7 + 7 unequal charges on the sphere S² with the Riesz repulsion 1/r²

14 classical particles lie on the unit sphere in ℝ³: 7 of kind A with charge q = 1 and 7 of kind B with charge q = 3. A pair at chord distance r has the energy qq′ times 1/r². Enclose the lowest total energy E₀.

Bounds are rounded outwards (lower ones down, upper ones up). Unless stated otherwise, gaps come from the printed bounds.

With t = x·y = 1 − r²/2, two unit charges have f(t) = 1/(2 − 2t). The zonal polynomials of S² are P₁ = t, P₂ = (3t² − 1)/2, P₃ = (5t³ − 3t)/2, P₄ = (35t⁴ − 30t² + 3)/8, … By the addition theorem, Σ_ij z_i z_j P_k(t_ij) ≥ 0 for any weights z.

First take z = q. Then any h = Σ c_k P_k ≤ f with c₁, c₂, … ≥ 0 gives E₀ ≥ [784c₀ − 70h(1)]/2, as Σq = 28 and Σq² = 70. That is the Delsarte–Yudin problem for M = 56/5 ≈ 11.2 equal particles. If their low multipoles vanished, a particle's partners would have Σ t^j = M⟨t^j⟩ − 1, with the uniform average ⟨t^j⟩, that is −1, 2.7333, −1, 1.24, −1, … The best h of degree m touches f at the nodes t of their Gauss or Radau rule, with weights w, and proves 35 Σ w f. The table uses the unrounded t and w.
m | t (w) | f(t) | lower bound
1 | −0.098 (10.2) | 0.4554 | 162.5
2 | −1 (2.46), 0.188 (7.74) | 0.2500, 0.6161 | 188.4
3 | −0.649 (4.69), 0.371 (5.51) | 0.3032, 0.7950 | 203.06
4 | −1 (0.86), −0.479 (4.51), 0.418 (4.83) | 0.2500, 0.3381, 0.8584 | 206.04

A single h touches f at the same t for all pairs, whatever their charges. Instead give pairs of the kinds a and b their own h_ab = c_ab + Σ G_k[a, b] P_k ≤ f. If the matrices G_k are positive semidefinite, each multipole term T_k = ½ Σ_ij q_i q_j G_k[a_i, a_j] P_k(t_ij) is nonnegative, and E is a constant plus Σ_pairs qq′(f − h_ab) + Σ T_k. A certificate of degree 4, checked in interval arithmetic, is
h_AA = 0.8309 + 1.214 P₁ + 1.016 P₂ + 0.691 P₃ + 0.308 P₄
h_AB = 0.7896 + 0.998 P₁ + 0.716 P₂ + 0.377 P₃ + 0.119 P₄
h_BB = 0.7284 + 0.821 P₁ + 0.505 P₂ + 0.209 P₃ + 0.046 P₄
The G_k pass an exact positivity test, with determinants 0.00069, 0.00042, 0.0023, 7.0×10⁻⁶. The constant is qq′c_ab for each pair, less ½q² Σ_k G_k[a, a] for each particle:
E₀ ≥ 21 × 0.8309 + 147 × 0.7896 + 189 × 0.7284 − 3.5 × 3.229 − 31.5 × 1.581 = 210.0847.

Semidefinite programs give the best certificates. The middle columns are the dual optimum's nearest shell with at least 0.05 partners, as t (partners), and are uncertified.
degree | A around A | A around B | B around B | lower bound | seconds
1 | 0.014 (6) | −0.06 (7) | −0.14 (6) | 162.9 | 0.06
2 | 0.347 (5.31) | 0.244 (4.96) | 0.123 (4.74) | 189.4 | 0.07
4 | 0.672 (2.48) | 0.51 (3.03) | 0.3 (3.24) | 210.22 | 0.1
5 | 0.718 (1.39) | 0.531 (3.27) | 0.287 (3.08) | 211.33 | 0.2
6 | 0.708 (0.94) | 0.538 (3.52) | 0.296 (2.74) | 211.534 | 0.2
10 | 0.693 (0.8) | 0.54 (3.6) | 0.333 (2.28) | 211.845 | 0.3
18 | 0.692 (0.79) | 0.54 (3.6) | 0.333 (2.27) | 211.847 | 0.7

The best of 800 numerical descents (point group Cs) has its nearest pairs in these ranges (up to four in a row).
pairs | t (partners) | energy of all such pairs
A around A | 0.73 (0.57), 0.64 (0.57), 0.02 to −0.08 (2.29), −0.14 (0.29) | 13.258
A around B | 0.6 to 0.53 (3), 0.37 (0.29), 0.03 (0.29), −0.15 (0.29) | 103.198
B around B | 0.37 to 0.27 (2.57), −0.24 (0.57), −0.33 (0.57), −0.39 to −0.4 (1.14) | 95.917
So 211.847 ≤ E₀ ≤ 212.373. Relative to the upper bound, the gap is 3.0% with a single h of degree 4, and with matrices 23% at degree 1, 11% at 2, 1.0% at 4, 0.49% at 5, 0.40% at 6, 0.25% at 10 and 0.25% at 18.

From unrounded values, the last gap comes from f − h on AB pairs (30%), T₄ (14%), f − h on BB pairs (11%), T₆ (11%) and other terms, each no larger (34% in all). In the degree-18 certificate, the top eigenvectors of G₁, G₂, …, times the charges, weight a B 2.35, 1.97, 1.52, 0.98, 0.34, −0.47, −1.68 times as much as an A, against the charge ratio 3.